Temple's inequality by Wick ordering in two dimensions

A particle in two dimensions has H = −∇² + V with V = x⁴/10 − x³y/5 + 2x²y² + 4x² + y² (ħ²/2m = 1). E₀ is its lowest energy. Enclose E₀ from the mean and variance of H in a Gaussian.

Bounds are rounded outwards (lower ones down, upper ones up), and energy variances are rounded up. Gaps and percentages come from the rounded numbers as printed.

The ground state is unchanged by every reversal of coordinates that keeps V; let E₁ be the next such level. With V₀ = 4x² + y²,
  V − V₀ = (1/10)(x² − xy)² + 19x²y²/10
V₀'s first such excited state is the one that grows as y² times its Gaussian, at 2 + 1 + 2 + 2 = 7, so E₁ ≥ 7 = ρ. If E₁ ≥ ρ, then (H − E₀)(H − ρ) ≥ 0, so a state of mean energy η < ρ and variance σ² gives Temple's bounds η − σ²/(ρ − η) ≤ E₀ ≤ η.

If a Gaussian φ² gives x the variance α, the Wick powers :x²: = x² − α, :x³: = x³ − 3αx and :x⁴: = x⁴ − 6αx² + 3α² are orthogonal, with ⟨(:xⁿ:)²⟩ = n!αⁿ. Mixed powers are their products. In them, the constant term of Hφ/φ is η and the rest gives σ².

Take φ = e^(−x² − y²/2), with variances (1/4, 1/2). Then
  Hφ/φ = x⁴/10 − x³y/5 + 2x²y² + 3
    = (1/10):x⁴: − (1/5):x³y: + 2:x²y²: + (23/20):x²: − (3/20):xy: + (1/2):y²: + 523/160
  σ² = (1/10)²(3/32) + (1/5)²(3/64) + 2²(1/16) + (23/20)²(1/8) + (3/20)²(1/8) + (1/2)²(1/2) ≤ 0.546
with 46% of that from :x²y²:. So η = 523/160 and E₀ ≥ 523/160 − 0.546/(7 − 523/160) > 3.122.

Take φ = e^(−9x²/8 − 5y²/8), with variances (2/9, 2/5). Then
  Hφ/φ = x⁴/10 − x³y/5 + 2x²y² − 17x²/16 − 9y²/16 + 7/2
    = (1/10):x⁴: − (1/5):x³y: + 2:x²y²: − (31/240):x²: − (2/15):xy: − (17/144):y²: + 349/108
  σ² = (1/10)²(128/2187) + (1/5)²(32/1215) + 2²(64/2025) + (31/240)²(8/81) + (2/15)²(4/45) + (17/144)²(8/25) ≤ 0.136
with 93% of that from :x²y²:. So η = 349/108 and E₀ ≥ 349/108 − 0.136/(7 − 349/108) > 3.195.

So 3.195 ≤ E₀ ≤ 3.232, a gap of 1.1% of the zero-point energy. Numerically (uncertified) E₀ ≈ 3.2215. On the same scale the lower bounds 3.122 and 3.195 miss it by 3.1% and 0.82%, and the upper bounds 3.269 and 3.232 by 1.5% and 0.33%.